Magnetization curves of an Ising model on the bcc lattice, with J₁, J₂, J₃ and J₅

The infinite bcc lattice consists of the integer points (x, y, z) with all three coordinates even or all odd, with metric R² = x² + y² + z². Each site has a spin σ = ±1, and H = Σ J σᵢσⱼ, counting each pair once, with couplings labelled by symmetry class.

class | R² | example | pairs per site
1 | 3 | (0,0,0) to (1,1,1) | 4
2 | 4 | (0,0,0) to (2,0,0) | 3
3 | 8 | (0,0,0) to (2,2,0) | 6
5 | 12 | (0,0,0) to (2,2,2) | 4

Bound the least energy per site E₀ at each magnetization M from 0 to 1, for (J₁, J₂, J₃, J₅) = (8, −4, 1, 1), (20, 15, 8, −18), (4, 1, 1, −1) and (12, 10, 2, 1).

With spatial averages M = ⟨σ⟩ and C = ⟨σᵢσⱼ⟩, the energy per site is E = 4J₁C₁ + 3J₂C₂ + 6J₃C₃ + 4J₅C₅. An inequality that holds in every state of a small cluster can be averaged over all the cluster's symmetry images. That makes it a linear constraint on these moments in any configuration, periodic or not. Below, a, b, c, … are the values on a cluster's sites, in order, and brackets give the classes of their pairs. Coexisting domains of two structures attain the chord between their points (M, E). Kanamori's method proves a chord to be E₀ by writing E minus the chord as a sum of nonnegative terms.

For (8, −4, 1, 1), E = 32C₁ − 12C₂ + 6C₃ + 4C₅. A search of periodic cells suggests these structures, with moments (M, C₁, C₂, C₃, C₅):
I: σ = −1 only where x ≡ 0 mod 2 (2-site cell, B2 order); (0, −1, 1, 1, 1); E = −34
II: σ = −1 only where z ≡ 0 mod 3 (3-site cell, C11b order); (1/3, −1/3, 5/9, 1/9, −1/3); E = −18
III: σ = +1 everywhere; (1, 1, 1, 1, 1); E = 30

On the pair a (0,0,0), b (1,1,1) [in class 1], L₁ = ⟨(1−a)(1−b)⟩ = 1 − 2M + C₁ ≥ 0.
On the right triangle a (0,0,0), b (2,0,0), c (0,2,0) [ab, ac in class 2; bc in 3], ⟨(b+c−a)²⟩ = 3 − 4C₂ + 2C₃ ≥ 1, as the sum is odd, so L₂ = 1 − 2C₂ + C₃ ≥ 0.
On (0,0,0), (1,1,1), (2,2,2) [ab, bc in 1; ac in 5], (a+b+c)² ≥ 1 gives L₃ = 1 + 2C₁ + C₅ ≥ 0.
Chord I–II is exact, as E − (48M − 34) = 24L₁ + 6L₂ + 4L₃ ≥ 0.
On (0,0,0), (2,2,2) [in class 5], L₄ = ⟨(1−a)(1−b)⟩ = 1 − 2M + C₅ ≥ 0.
Chord II–III is exact, as E − (72M − 42) = 32L₁ + 6L₂ + 4L₄ ≥ 0.

So in a field, with energy E − hM, M = 0 for 0 < h < 48, M = 1/3 for 48 < h < 72 and M = 1 for h > 72. A linear program at fixed M also bounds E₀, starting from the range that the one-site moment leaves each term alone (Fréchet's inequalities). The table gives its bound at the M of I and II as larger clusters are admitted, and the worst gap there, relative to the 34 by which I beats a random arrangement with the same M, which has E = 0.

M | 0 | 1/3 | gap
each term alone (Fréchet) | −54 | −26 | 59%
plus L on ≤ 3 sites | −34 | −18 | 0

For (20, 15, 8, −18), E = 80C₁ + 45C₂ + 48C₃ − 72C₅. The candidates are:
IV: σ = −1 only where x − z ≡ 0 mod 4 (2-site cell); (0, 0, −1/3, −1/3, 1); E = −103
V: σ = −1 only at (0,0,0), (1,1,1), (1,3,1), with periods (2,2,2), (2,−2,2), (−2,2,2) (8-site cell); (1/4, 0, −1/6, −1/6, 1); E = −175/2
VI: σ = −1 only at (0,0,0), with periods (1,1,1), (−1,3,−1), (−1,−1,3) (4-site cell); (1/2, 1/4, 0, 0, 1); E = −52
VII: σ = −1 only at (0,0,0), with periods (2,2,2), (2,−2,2), (−2,2,2) (8-site cell); (3/4, 1/2, 1/2, 1/2, 1); E = 29/2
III: M = 1, E = 101

On (0,0,0), (2,2,0), (0,0,2) [ac in 2; ab in 3; bc in 5], (a+b−c)² ≥ 1 gives L₅ = 1 − C₂ + C₃ − C₅ ≥ 0.
On the square a (0,0,0), b (2,0,0), c (0,2,0), d (2,2,0) [ab, ac, bd, cd in 2; ad, bc in 3], ⟨(a+b+c+d−1)²⟩ = 5 − 8M + 8C₂ + 4C₃ ≥ 1, so L₆ = 1 − 2M + 2C₂ + C₃ ≥ 0.
On a (1,1,−1), b (0,0,0), c (2,0,0), d (0,2,0), e (1,−1,1), f (−1,1,1), g (1,1,1), k (0,0,2), l (2,2,2) [ab, ac, ad, be, bf, bg, ce, cg, df, dg, ek, fk, gk, gl in 1; ag, bc, bd, bk, eg, fg in 2; ae, af, cd, ck, cl, dk, dl, ef, kl in 3; ak, al, cf, de, el, fl in a further class 4, with R² = 11; bl in 5], ⟨(a+2b+c+d+e+f+g+k−l−1)²⟩ = 13 − 16M + 32C₁ + 18C₂ + 6C₃ − 4C₅ ≥ 1, so L₇ = 6 − 8M + 16C₁ + 9C₂ + 3C₃ − 2C₅ ≥ 0.
Chord IV–V is exact, as E − (62M − 103) = 22L₅ + 11L₆ + 5L₇ + 40(1 − C₅) ≥ 0.
On the sites of L₇, ⟨(a+2b+c+d+e+f+g+k−l−3)²⟩ = 21 − 48M + 32C₁ + 18C₂ + 6C₃ − 4C₅ ≥ 1, so L₈ = 10 − 24M + 16C₁ + 9C₂ + 3C₃ − 2C₅ ≥ 0.
Chord V–VI is exact, as E − (142M − 123) = 22L₅ + 11L₆ + 5L₈ + 40(1 − C₅) ≥ 0.
On (0,0,0), (2,0,0) [in class 2], L₉ = ⟨(1−a)(1−b)⟩ = 1 − 2M + C₂ ≥ 0.
On the sites of L₇, ⟨(a+2b+c+d+e+f+g+k−l−5)²⟩ = 37 − 80M + 32C₁ + 18C₂ + 6C₃ − 4C₅ ≥ 1, so L₁₀ = 18 − 40M + 16C₁ + 9C₂ + 3C₃ − 2C₅ ≥ 0.
Chord VI–VII is exact, as E − (266M − 185) = 33L₅ + 33L₉ + 5L₁₀ + 29(1 − C₅) ≥ 0.
Chord VII–III is exact, as E − (346M − 245) = 80L₁ + 48L₅ + 93L₉ + 24(1 − C₅) ≥ 0.
So M = 0 for 0 < h < 62, M = 1/4 for 62 < h < 142, M = 1/2 for 142 < h < 266, M = 3/4 for 266 < h < 346 and M = 1 for h > 346. At M = 0 the linear program's bound, with Fréchet's inequalities always kept, drops from −103 to −125 without L₅, −125 without L₆ and −123 without L₇. No other single L matters there.

For (4, 1, 1, −1), E = 16C₁ + 3C₂ + 6C₃ − 4C₅. The candidates are:
I: M = 0, E = −11
VIII: σ = −1 only at (0,0,0), (2,0,0), (0,0,2), with periods (2,2,2), (2,−2,2), (−2,2,2) (8-site cell); (1/4, −1/2, 1/2, 1/2, 1); E = −15/2
IX: σ = −1 only at (0,0,0), with periods (0,2,0), (2,0,2), (2,0,−2) (4-site cell); (1/2, 0, 1/3, 1/3, 1); E = −1
VII: M = 3/4, E = 17/2
III: M = 1, E = 21

On a (0,0,0), b (0,2,0), c (2,2,0), d (0,0,2), e (2,0,2) [ab, ad, bc, de in 2; ac, ae, bd, ce in 3; be, cd in 5], ⟨(a−b+c−d+e)²⟩ = 5 − 8C₂ + 8C₃ − 4C₅ ≥ 1, so L₁₁ = 1 − 2C₂ + 2C₃ − C₅ ≥ 0.
Chord I–VIII is exact, as E − (14M − 11) = 4L₁ + (3/4)L₇ + (15/8)L₁₁ + (5/8)(1 − C₅) ≥ 0.
Chord VIII–IX is exact, as E − (26M − 14) = 4L₁ + (3/4)L₈ + (15/8)L₁₁ + (5/8)(1 − C₅) ≥ 0.
Chord IX–VII is exact, as E − (38M − 20) = 4L₁ + (3/4)L₁₀ + (15/8)L₁₁ + (5/8)(1 − C₅) ≥ 0.
Chord VII–III is exact, as E − (50M − 29) = 16L₁ + 9L₉ + 3L₁₁ + (1 − C₅) ≥ 0.
So M = 0 for 0 < h < 14, M = 1/4 for 14 < h < 26, M = 1/2 for 26 < h < 38, M = 3/4 for 38 < h < 50 and M = 1 for h > 50. At M = 0 the linear program's bound drops from −11 to −14 without L₇. No other single L matters there.

For (12, 10, 2, 1), E = 48C₁ + 30C₂ + 12C₃ + 4C₅. The candidates are:
X: σ = −1 only where x + y + z ≡ 0, 1 mod 4 (4-site cell, B32 order); (0, 0, −1, 1, −1); E = −22
XI: σ = −1 only where 3x + 5y + z ≡ 0, 1, 4, 5, 8, 9, 13, 16 mod 20 (20-site cell); (1/5, 0, −3/5, 3/5, −3/5); E = −66/5
XII: σ = −1 only where x + y + z ≡ 0 mod 3 (3-site cell); (1/3, 0, −1/3, 1/3, 0); E = −6
XIII: σ = −1 only where x + y + z ≡ 0, 3 mod 7 (7-site cell); (3/7, 0, −1/7, 5/7, −1/7); E = 26/7
XIV: σ = −1 only where x + y + z ≡ 0 mod 5 (5-site cell); (3/5, 1/5, 1/5, 3/5, 1/5); E = 118/5
XV: σ = −1 only at (0,0,0), (−2,2,0), (1,3,1), (0,−2,2), (2,0,2), (−1,1,3), with periods (4,4,0), (4,0,4), (0,4,4) (32-site cell); (5/8, 1/4, 1/4, 1/2, 3/8); E = 27
XVI: σ = −1 only where x − 4y + z ≡ 0 mod 12 (6-site cell); (2/3, 1/3, 1/3, 4/9, 1/2); E = 100/3
XVII: σ = −1 only where 4x − y + 2z ≡ 0 mod 9 (9-site cell); (7/9, 5/9, 5/9, 5/9, 5/9); E = 470/9
III: M = 1, E = 94

On the octahedron a (1,1,−1), b (0,0,0), c (2,0,0), d (0,2,0), e (2,2,0), f (1,1,1) [ab, ac, ad, ae, bf, cf, df, ef in 1; af, bc, bd, ce, de in 2; be, cd in 3], ⟨(a+b+c+d+e+f−1)²⟩ = 7 − 12M + 16C₁ + 10C₂ + 4C₃ ≥ 1, so L₁₂ = 3 − 6M + 8C₁ + 5C₂ + 2C₃ ≥ 0.
Chord X–XI is exact, as E − (44M − 22) = 4L₄ + 6L₁₂ ≥ 0.
On the tetrahedron a (0,0,0), b (2,0,0), c (1,−1,1), d (1,1,1) [ac, ad, bc, bd in 1; ab, cd in 2], ⟨(a+b+c+d−1)²⟩ = 5 − 8M + 8C₁ + 4C₂ ≥ 1, so L₁₃ = 1 − 2M + 2C₁ + C₂ ≥ 0.
On a (0,0,0), b (0,2,0), c (2,2,0), d (1,1,1), e (0,0,2), f (2,0,2), g (2,2,2) [ad, bd, cd, de, df, dg in 1; ab, ae, bc, cg, ef, fg in 2; ac, af, be, bg, cf, eg in 3; ag, bf, ce in 5], ⟨(a+b+c+d+e+f+g−2)²⟩ = 11 − 28M + 12C₁ + 12C₂ + 12C₃ + 6C₅ ≥ 1, so L₁₄ = 5 − 14M + 6C₁ + 6C₂ + 6C₃ + 3C₅ ≥ 0.
Chord XI–XII is not proved: E − (54M − 49/2) = (1/4)L₄ + (9/4)L₁₂ + (45/4)L₁₃ + (5/4)L₁₄ ≥ 0 falls 1/2 short.
On a (1,1,−1), b (0,0,0), c (2,0,0), d (0,2,0), e (1,1,1) [ab, ac, ad, be, ce, de in 1; ae, bc, bd in 2; cd in 3], ⟨(a+b+c+d+e−2)²⟩ = 9 − 20M + 12C₁ + 6C₂ + 2C₃ ≥ 1, so L₁₅ = 4 − 10M + 6C₁ + 3C₂ + C₃ ≥ 0.
On the sites of L₁₂, ⟨(a+b+c+d+e+f−3)²⟩ = 15 − 36M + 16C₁ + 10C₂ + 4C₃ ≥ 1, so L₁₆ = 7 − 18M + 8C₁ + 5C₂ + 2C₃ ≥ 0.
On a (1,1,−1), b (0,0,0), c (2,0,0), d (0,2,0), e (2,2,0), f (1,−1,1), g (1,1,1), k (0,0,2), l (2,0,2), add these lines, whose means follow the arrows:
  −3(a + f) − 6(b + c + g) − 7(d + e + k + l) → −52M
  2(ad + ae + bg + cg + dg + eg + fk + fl + gk + gl) + ab + ac + bf + cf → 24C₁
  3(de + kl) + 2(bc + bd + bk + ce + cl) + ag + fg → 18C₂
  2(be + bl + cd + ck + dk + el) − 2af → 10C₃
  2(dl + ek) → 4C₅
Over 2⁹ states the least sum is −20, so L₁₇ = 10 − 26M + 12C₁ + 9C₂ + 5C₃ + 2C₅ ≥ 0.
Chord XII–XIII is not proved: E − (102M − 163/4) = (9/4)L₄ + (21/16)L₉ + (7/2)L₁₅ + (33/16)L₁₆ + (7/8)L₁₇ ≥ 0 falls 3/4 short, at moments (3/8, 0, −1/4, 1/2, −1/4) for which no structure was found.
Chord XIII–XIV is exact, as E − (116M − 46) = 4L₄ + 6L₁₆ ≥ 0.
On the sites of L₁₇, add:
  −5(a + f) − 10(b + c + d + e + g + k + l) → −80M
  2(ad + ae + bg + cg + dg + eg + fk + fl + gk + gl) + ab + ac + bf + cf → 24C₁
  2(bc + bd + bk + ce + cl + de + kl) + ag + fg → 16C₂
  2(be + bl + cd + ck + dk + el) − 2af → 10C₃
  2(dl + ek) → 4C₅
Over 2⁹ states the least sum is −34, so L₁₈ = 17 − 40M + 12C₁ + 8C₂ + 5C₃ + 2C₅ ≥ 0.
Chord XIV–XV is not proved: E − (136M − 117/2) = 10L₁ + (3/2)L₄ + (45/8)L₉ + (23/8)L₁₆ + (5/4)L₁₈ ≥ 0 falls 1/2 short, at moments (5/8, 1/4, 1/4, 1/2, 1/4) for which no structure was found.
Chord XV–XVI is not proved: E − (152M − 754/11) = (184/11)L₁ + (105/11)L₉ + (2/11)L₁₀ + (3/11)L₁₆ + (24/11)L₁₈ ≥ 0 falls 6/11 short, at moments (7/11, 3/11, 3/11, 5/11, 4/11) for which no structure was found.
On a (0,0,0), b (2,0,0), c (0,2,0), d (2,2,0), e (1,1,1), f (0,0,2), g (2,0,2), k (0,2,2), l (2,2,2) [ae, be, ce, de, ef, eg, ek, el in 1; ab, ac, af, bd, bg, cd, ck, dl, fg, fk, gl, kl in 2; ad, ag, ak, bc, bf, bl, cf, cl, dg, dk, fl, gk in 3; al, bk, cg, df in 5], ⟨(a+b+c+d+e+f+g+k+l−6)²⟩ = 45 − 108M + 16C₁ + 24C₂ + 24C₃ + 8C₅ ≥ 1, so L₁₉ = 11 − 27M + 4C₁ + 6C₂ + 6C₃ + 2C₅ ≥ 0.
Chord XVI–XVII is exact, as E − (170M − 80) = 40L₁ + 18L₉ + 2L₁₉ ≥ 0.
On (0,0,0), (2,2,0) [in class 3], L₂₀ = ⟨(1−a)(1−b)⟩ = 1 − 2M + C₃ ≥ 0.
Chord XVII–III is exact, as E − (188M − 94) = 48L₁ + 4L₄ + 30L₉ + 12L₂₀ ≥ 0.
So M = 0 for 0 < h < 44, M = 7/9 for 170 < h < 188 and M = 1 for h > 188. This leaves out the structures next to an unproved chord. At M = 0 the linear program's bound drops from −22 to −26 without L₁₂. No other single L matters there.

The searches whose results were kept took 3 s.